A correlation in the repulsive lattice gas on the square-centred square–octagon lattice

The infinite square-centred square–octagon lattice has sites A to E in each cell (x,y). The bonds are A–B, A–C, A–D, A–E(0,−1), B–C, B–D(−1,0), B–E, C–D, C–E, D–E and their translates, where a bare letter means cell 0. Each site holds n = 0 or 1 particles. The Boltzmann weight has a factor (2/5)^(nᵢnⱼ) for each bond and (1/2)^nᵢ for each site. Bound ⟨nᵢnⱼ⟩ on sites A and E(0,−1), averaged over the lattice's symmetries, in any periodic Gibbs state.

Bounds are rounded outwards (lower ones down, upper ones up), and the gaps between them come from the printed numbers.

Averaging over lattice symmetries keeps a state Gibbs. In a Gibbs state any finite set of free sites has Boltzmann probabilities given its boundary (the Dobrushin–Lanford–Ruelle equations), but the boundary's distribution is unknown. So any quantity's average lies between its least and greatest conditional mean, and terms that average to zero by symmetry may be added to it first. The tables give these conditional means, with one boundary state for each distinct row of means, and in each ⟨X⟩ is the wanted average.

Let site 0 = A be free, with the boundary 1 = B, 2 = C, 3 = D, 4 = E(0,−1). Take X = n₀n₄, Y = n₀, V = n₄ and W = (n₁ + n₃)/2. By symmetry ⟨Y⟩ = ⟨V⟩ and ⟨W⟩ = ⟨V⟩.
boundary | odds 0:1 | X | Y | V | W | X + (1/90)(Y − V) + (1/27)(W − V) | X + (7/60)(Y − V) + (1/33)(W − V)
0000 | 2:1 | 0 | 1/3 | 0 | 0 | 0.004 | 0.039
0001 | 5:1 | 1/6 | 1/6 | 1 | 0 | 0.120 | 31/792
0010 | 5:1 | 0 | 1/6 | 0 | 1/2 | 0.020 | 0.035
0011 | 25:2 | 2/27 | 2/27 | 1 | 1/2 | 0.045 | −0.049
0100 | 5:1 | 0 | 1/6 | 0 | 0 | 0.002 | 0.019
0101 | 25:2 | 2/27 | 2/27 | 1 | 0 | 0.027 | −0.064
0110 | 25:2 | 0 | 2/27 | 0 | 1/2 | 0.019 | 0.024
0111 | 125:4 | 4/129 | 4/129 | 1 | 1/2 | 0.002 | −0.097
1010 | 25:2 | 0 | 2/27 | 0 | 1 | 0.038 | 0.039
1011 | 125:4 | 4/129 | 4/129 | 1 | 1 | 0.020 | −0.082
1110 | 125:4 | 0 | 4/129 | 0 | 1 | 0.037 | 0.034
1111 | 625:8 | 8/633 | 8/633 | 1 | 1 | 19/11394 | −0.103
X + (1/90)(Y − V) + (1/27)(W − V) is least at 1111, so ⟨X⟩ ≥ 19/11394. X + (7/60)(Y − V) + (1/33)(W − V) is greatest at 0001, so ⟨X⟩ ≤ 31/792.

Let sites 0 = A and 1 = C be free, with the boundary 2 = B, 3 = D, 4 = E(0,−1), 5 = E. Take X = n₀n₄, Y = n₀, V = n₄ and W = (n₂ + n₃)/2. By symmetry ⟨Y⟩ = ⟨V⟩ and ⟨Y⟩ = ⟨W⟩.
boundary | odds 00:01:10:11 | X | Y | V | W | X + (1/30)(Y − V) − (1/98)(Y − W) | X + (5/37)(Y − V) − (2/77)(Y − W)
0000 | 10:5:5:1 | 0 | 2/7 | 0 | 0 | 34/5145 | 0.031
0001 | 50:10:25:2 | 0 | 9/29 | 0 | 0 | 0.007 | 0.034
0010 | 50:25:10:2 | 4/29 | 4/29 | 1 | 0 | 0.108 | 0.018
0011 | 125:25:25:2 | 9/59 | 9/59 | 1 | 0 | 0.123 | 0.0341
0100 | 125:25:25:2 | 0 | 9/59 | 0 | 1/2 | 0.009 | 0.030
0101 | 625:50:125:4 | 0 | 43/268 | 0 | 1/2 | 0.009 | 0.031
0110 | 625:125:50:4 | 9/134 | 9/134 | 1 | 1/2 | 0.040 | −0.048
0111 | 3125:250:250:8 | 86/1211 | 86/1211 | 1 | 1/2 | 0.044 | −0.043
1100 | 3125:250:250:8 | 0 | 86/1211 | 0 | 1 | 0.012 | 0.034
1101 | 15625:500:1250:16 | 0 | 0.073 | 0 | 1 | 0.012 | 0.034
1110 | 15625:1250:500:16 | 0.0297 | 0.0297 | 1 | 1 | 0.007 | −0.076
1111 | 78125:2500:2500:32 | 0.0304 | 0.0304 | 1 | 1 | 0.008 | −0.075
X + (1/30)(Y − V) − (1/98)(Y − W) is least at 0000, so ⟨X⟩ ≥ 34/5145. X + (5/37)(Y − V) − (2/77)(Y − W) is greatest at 0011, so ⟨X⟩ ≤ 0.0341.

Let sites 0 = A, 1 = B and 2 = C be free, with the boundary 3 = D, 4 = E(0,−1), 5 = D(−1,0), 6 = E. Take X = (n₀n₄ + n₁n₅)/2, Y = (n₀ + n₁)/2, V = (n₄ + n₅)/2 and W = (n₃ + n₄ + n₅ + n₆)/4. By symmetry ⟨Y⟩ = ⟨V⟩ and ⟨Y⟩ = ⟨W⟩.
boundary | X | Y | V | W | X + (8/45)(Y − V) − (4/31)(Y − W) | X + (3/26)(Y − V)
0000 | 0 | 59/234 | 0 | 0 | 0.0123 | 0.029
0001 | 0 | 0.210 | 0 | 1/4 | 0.042 | 0.024
0010 | 59/993 | 193/993 | 1/2 | 1/4 | 0.01226 | 0.024
0011 | 0.02792 | 0.17891 | 1/2 | 1/2 | 0.0123 | −0.009
0101 | 0.070522 | 0.141044 | 1/2 | 1/2 | 0.053 | 0.029104
0110 | 0.1288 | 0.1288 | 1 | 1/2 | 0.022 | 0.028
0111 | 0.1046 | 0.1046 | 1 | 3/4 | 0.029 | 0.001
1001 | 0 | 0.148 | 0 | 1/2 | 0.072 | 0.017
1011 | 0.0324 | 0.1098 | 1/2 | 3/4 | 0.046 | −0.013
1111 | 0.0682 | 0.0682 | 1 | 1 | 0.023 | −0.039
X + (8/45)(Y − V) − (4/31)(Y − W) is least at 0010, so ⟨X⟩ ≥ 0.0122. X + (3/26)(Y − V) is greatest at 0101, so ⟨X⟩ ≤ 0.0292.

Using every such identity gives a linear program for the boundary states' probabilities. Each row below adds one set of free sites, which replaces any that it contains. Gaps are relative to |⟨nᵢnⱼ⟩|, which is 0.0233 at the last row's midpoint.
region added | unknowns | ⟨nᵢnⱼ⟩ ≥ | ⟨nᵢnⱼ⟩ ≤ | gap | time
each single site | 18 | 0.010 | 0.029 | 82% | 0.02 s
A, C | 12 | 0.012 | 0.029 | 73% | 0.01 s
A, B | 32 | 0.0215 | 0.0273 | 25% | 0.03 s
E(0,−1), A | 56 | 0.0215 | 0.0273 | 25% | 0.04 s
A, C, E | 53 | 0.0220 | 0.0258 | 16% | 0.04 s
A, B, C | 43 | 0.0220 | 0.0258 | 16% | 0.04 s
A, B, C, D | 36 | 0.0220 | 0.0257 | 16% | 0.03 s
A, B, C, D, E | 30 | 0.0220 | 0.0257 | 16% | 0.02 s
A, C, E, A(0,1), C(0,1), E(0,1) | 30 | 0.0226 | 0.0248 | 9.4% | 0.04 s
A, B, C, D, E, A(0,1), C(0,1) | 64 | 0.02305 | 0.02348 | 1.8% | 0.1 s

In row 10, the range is [0.0064, 0.0346] from one region and its own symmetries alone, [0.0229, 0.0236] with identities between single sites and [0.0230, 0.0235] with those between pairs. The largest shifts, in total variation, that each neighbour alone can cause in a site's distribution sum to as much as 4×1/6 ≈ 0.667, so Dobrushin's criterion proves the Gibbs state unique. With the weight (2/5)^(nᵢnⱼ) changed to w^(nᵢnⱼ), row 10 gives [0.0075, 0.0080] at w = 1/6, [0.0123, 0.0129] at w = 1/4, [0.0425, 0.0428] at w = 3/5 and [0.0624, 0.0626] at w = 3/4.